Weighted Anderson clusters for a spin-(1, ½) Heisenberg strip with two sites, two triangles and four squares per cell

Each cell n ∈ ℤ has spins aₙ and bₙ of lengths 1 and ½ (ħ = 1), and

H = Σₙ [aₙ·bₙ + aₙ·aₙ₊₁ + bₙ·bₙ₊₁ + aₙ·bₙ₊₁ + bₙ·aₙ₊₂].

Bound the ground-state energy per cell, e, by sharing each coupling among its copies in a finite cluster, equally and then optimally.

Gaps come from the printed, rounded bounds.

If the translates of K add up to H, then e is at least K's lowest level. All bounds are verified and rounded outwards. On the consecutive sites a₁, b₁, a₂, b₂, a₃ (written a₁…a₃), equal shares give

K = (1/2) (a₁·b₁ + a₂·b₂ + a₁·a₂ + a₂·a₃) + b₁·b₂ + a₁·b₂ + b₁·a₃.

For total spin 0, with a₁ + b₁ and a₁ + b₁ + a₂ of lengths (½, ½), (3/2, ½), (½, 3/2) or (3/2, 3/2), the matrix is [[−67/36, −11√2/18, −4√2/9, −√10/9], [−11√2/18, −17/36, 1/9, −2√5/9], [−4√2/9, 1/9, −14/9, −7√5/18], [−√10/9, −2√5/9, −7√5/18, −19/9]]. The sectors of K begin at −3.2845 for total spin 0 (4 multiplets), −2.773 for 1 (9), −1.700 for 2 (8), −0.016 for 3 (4) and 2.75 for 4 (1). The lowest is a root of 16λ³ + 68λ² + 48λ − 9. So e ≥ −3.285.

The lowest multiplet has ⟨a₁·b₁⟩ = −0.29 and ⟨a₂·b₂⟩ = 0.23; ⟨a₁·a₂⟩ = −1.19 and ⟨a₂·a₃⟩ = −1.51. To first order, moving part of a positive coupling to a copy with a higher mean raises the level. Optimizing and rounding gives

K = 0.2 a₁·b₁ + 0.8 a₂·b₂ + 0.9 a₁·a₂ + 0.1 a₂·a₃ + b₁·b₂ + a₁·b₂ + b₁·a₃.

For total spin 0, with a₁ + b₁ and a₁ + b₁ + a₂ of lengths (½, ½), (3/2, ½), (½, 3/2) or (3/2, 3/2), the matrix is [[−263/180, −67√2/90, −19√2/90, −√10/9], [−67√2/90, −289/180, 1/9, √5/90], [−19√2/90, 1/9, −103/180, −47√5/90], [−√10/9, √5/90, −47√5/90, −85/36]]. The sectors of K begin at −3.1133 for total spin 0, −3.071 for 1, −1.869 for 2, −0.134 for 3 and 2.75 for 4. So e ≥ −3.114. This cluster's −3.110 in the table below uses the shares before rounding.

Matrix-product states of bond dimension χ give e ≤ −2.095 (χ = 2), −2.376 (χ = 4), −2.456 (χ = 8), −2.478 (χ = 16), −2.485 (χ = 32) and −2.486 (χ = 48). For 8 of the 13 clusters tried, picked by their results, the table has the lower bound with equal shares, that level's total spin, and the bound with optimized shares. A gap is the distance to −2.486 as a fraction of |e| ≈ 2.486.

cluster | spins | states | equal shares | total spin | gap | optimized | gap | time
a₁…a₃ | 5 | 108 | −3.285 | 0 | 32% | −3.110 | 25% | 0.02 s
a₁…b₃ | 6 | 216 | −3.112 | ½ | 25% | −2.897 | 17% | 0.03 s
a₁…a₄ | 7 | 648 | −2.831 | ½ | 14% | −2.656 | 6.8% | 0.07 s
b₁…a₅ | 8 | 1296 | −2.767 | 0 | 11% | −2.604 | 4.7% | 0.2 s
b₁…b₅ | 9 | 2592 | −2.758 | ½ | 11% | −2.599 | 4.5% | 0.4 s
a₁…b₅ | 10 | 7776 | −2.741 | ½ | 10% | −2.591 | 4.2% | 1 s
b₁…a₆ | 10 | 7776 | −2.712 | ½ | 9.1% | −2.575 | 3.6% | 1 s
b₁…b₆ | 11 | 15552 | −2.657 | 1 | 6.9% | −2.557 | 2.9% | 3 s

So −2.557 ≤ e ≤ −2.486. The lower bound comes from the row b₁…b₆, by a separate certificate that is not printed. Optimized, a₁…a₄ already beats the −2.657 of eleven spins with equal shares.

On b₁…b₆, the rounded shares below, listed from left to right, prove e ≥ −2.558. This cluster's −2.557 in the table above uses the shares before rounding. At the optimum, some state of the lowest level gives all copies of a term one mean. The means are uncertified.

term | copies' means at equal shares | new shares | common mean at the optimum | trial state
aₙ·bₙ | −0.63, −0.32, −0.22, −0.06, −0.22 | 0.07, 0.29, 0.35, 0.2, 0.09 | −0.324 | −0.445
aₙ·aₙ₊₁ | −1.45, −1.15, −1.07, −1.33 | 0.18, 0.34, 0.33, 0.15 | −1.203 | −1.216
bₙ·bₙ₊₁ | −0.34, −0.23, −0.29, −0.21, −0.57 | 0.11, 0.3, 0.39, 0.18, 0.02 | −0.305 | −0.309
aₙ·bₙ₊₁ | 0.20, −0.03, −0.30, −0.10 | 0.26, 0.38, 0.23, 0.13 | −0.018 | 0.184
bₙ·aₙ₊₂ | −0.72, −0.66, −0.75, −0.80 | 0.18, 0.29, 0.34, 0.19 | −0.707 | −0.701

Periodic rings have the uncertified energies per cell −2.5000 for 4 cells (inside [−2.557, −2.486]), −2.5016 for 5 (inside) and −2.4841 for 6 (above).

With coupling J on bₙ·aₙ₊₂, the cluster a₁…a₃ has these rounded best shares. The upper bounds use χ ≤ 16.

J | equal-share bound | shares of aₙ·bₙ | aₙ·aₙ₊₁ | e ≥ | e ≤
0.25 | −2.614 | 0.25, 0.75 | 0.75, 0.25 | −2.435 | −2.039
0.5 | −2.826 | 0.2, 0.8 | 0.85, 0.15 | −2.638 | −2.164
1.5 | −3.764 | 0.2, 0.8 | 0.9, 0.1 | −3.604 | −2.854
2 | −4.25 | 0.15, 0.85 | 0.95, 0.05 | −4.088 | −3.267